30 particles with the Yukawa repulsion exp(−2r)/r in a periodic 3D cell

30 identical classical particles lie in a periodic cell of volume 30, which is a 1 : 1 : √2 box. They and their images interact by v(r) = exp(−2r)/r. Enclose e₀, the least value of the energy per particle e.

Bounds are rounded outwards (lower ones down, upper ones up). Gaps come from the printed bounds.

The edges are 2.768, 2.768, 3.915, and the wave exp(2πik·x) with indices (n₁ n₂ n₃) has k² = q/15.326, where q = 2n₁² + 2n₂² + n₃². Take Ewald's split v = s + w with s = ∫ exp(−τr²) exp(−1/τ) dτ/√(πτ) over τ > π, and let a hat denote the Fourier transform. Then e = b + ½ Σ s(r) + ½ Σ m ŵ(k). The first sum is over a particle's partners and images, averaged over particles, and the second over k ≠ 0, with m = |Σ exp(2πik·x)|²/900. The constant is b = [ŵ(0) − w(0)]/2 = 0.84012. Both sums are nonnegative, so e₀ ≥ 0.8401.

A Bravais lattice fits if its reciprocal basis has integer indices with determinant ±30. The best found are:
basis | q | first three r (partners) | ½ Σ s | ½ Σ m ŵ | e, at most
(0 3 1) (1 −2 3) (2 −1 −3) | 19, 19, 19 | 1.092 (8), 1.238 (4), 1.305 (2) | 0.0205 | 0.0196 | 0.8803
(2 0 −3) (2 −2 1) (1 1 4) | 17, 17, 20 | 1.06 (2), 1.084 (4), 1.174 (4) | 0.02119 | 0.02066 | 0.8820
(2 2 0) (1 0 4) (3 −1 1) | 16, 18, 21 | 1.076 (4), 1.088 (2), 1.107 (2) | 0.0214 | 0.0211 | 0.8827
(2 −2 1) (1 0 4) (2 2 0) | 17, 18, 16 | 1.015 (2), 1.076 (4), 1.107 (2) | 0.02367 | 0.02290 | 0.8867
None of 304 numerical descents beats the first.

Following Delsarte and Yudin, move a function g(x) = Σ g_k cos(2πk·x)/30 from the first sum to the second. Both stay nonnegative if g lies below s summed over images and g_k ≥ −ŵ(k), and the bound rises by [g₀ − g(0)]/2. Linear programs find g, and Taylor bounds on boxes prove the inequality. Gaps are relative to the 0.0402 between b and the upper bound. Unused waves have g_k = 0, so their ½ Σ m ŵ is dropped, which is listed for the best trial on the same scale. The relaxed (dual) optimum can give an unused wave an impossible m ≤ −0.002, and the first with k² < 5.5 is named.
q up to | waves | lower bound | gap | dropped | violated | seconds
5 | 28 | 0.8442 | 90% | 49% | m(1 0 2) = −0.29 | 0.2
11 | 90 | 0.8554 | 62% | 49% | m(2 0 2) = −0.52 | 0.3
18 | 156 | 0.8588 | 53% | 49% | m(2 2 3) = −0.036 | 0.4
37 | 488 | 0.8780 | 5.7% | 0.13% | m(1 0 6) = −0.14 | 1.4
56 | 902 | 0.8785 | 4.5% | under 0.1% | m(3 3 5) = −0.036 | 5.2
74 | 1336 | 0.8785 | 4.5% | under 0.1% | m(6 1 2) = −0.0070 | 7.5
So 0.8785 ≤ e₀ ≤ 0.8803.

Some waves of the best certificate, with m averaged over those related by symmetry (uncertified; 0 means zero within the solvers' tolerance):
indices | number | q | k | ŵ | ŵ + g_k | m, relaxed | m, trial
(0 0 1) | 2 | 1 | 0.255 | 1.13 | 1.17 | 0 | 0
(1 0 0) | 4 | 2 | 0.361 | 0.663 | 0.689 | 0 | 0
(1 0 1) | 8 | 3 | 0.442 | 0.421 | 0.436 | 0 | 0
(1 0 3) | 8 | 11 | 0.847 | 0.0297 | 0.0207 | 0 | 0
(2 0 2) | 8 | 12 | 0.885 | 0.0224 | 0.0140 | 0 | 0
(1 1 3) | 8 | 13 | 0.921 | 0.0170 | 0.00790 | 0 | 0
(2 1 2) | 16 | 14 | 0.956 | 0.0129 | 0.00480 | 0 | 0
(0 0 4) | 2 | 16 | 1.022 | 0.00761 | 0.00069 | 0 | 0
(2 2 0) | 4 | 16 | 1.022 | 0.00761 | 3.3×10⁻⁵ | 0 | 0
(2 0 3) | 8 | 17 | 1.053 | 0.00586 | 0.00047 | 0 | 0
(2 2 1) | 8 | 17 | 1.053 | 0.00586 | 0 | 0.065 | 0
(1 0 4) | 8 | 18 | 1.084 | 0.00453 | 0 | 0.076 | 0
(3 0 0) | 4 | 18 | 1.084 | 0.00453 | 0.00033 | 0 | 0
(2 1 3) | 16 | 19 | 1.113 | 0.00351 | 0 | 0.19 | 0.25
(3 0 1) | 8 | 19 | 1.113 | 0.00351 | 0 | 0.13 | 0.50
(1 1 4) | 8 | 20 | 1.142 | 0.00273 | 0 | 0.18 | 0.25
(2 2 2) | 8 | 20 | 1.142 | 0.00273 | 0 | 0.22 | 0.25
(3 1 0) | 8 | 20 | 1.142 | 0.00273 | 0 | 0.21 | 0
(3 1 1) | 16 | 21 | 1.171 | 0.00213 | 0 | 0.061 | 0
(3 0 2) | 8 | 22 | 1.198 | 0.00166 | 0 | 0.062 | 0
(3 3 0) | 4 | 36 | 1.533 | 5.90×10⁻⁵ | 0.00031 | 0 | 0.50
Over all waves, and from unrounded values, the trial's ½ Σ (ŵ + g_k) m is 24% of the gap, with 19% from (3 3 0), and its pairs' s − g is the rest.

The infinite fcc crystal has e = 0.8802. That lies within the enclosure, so no frustration is proved.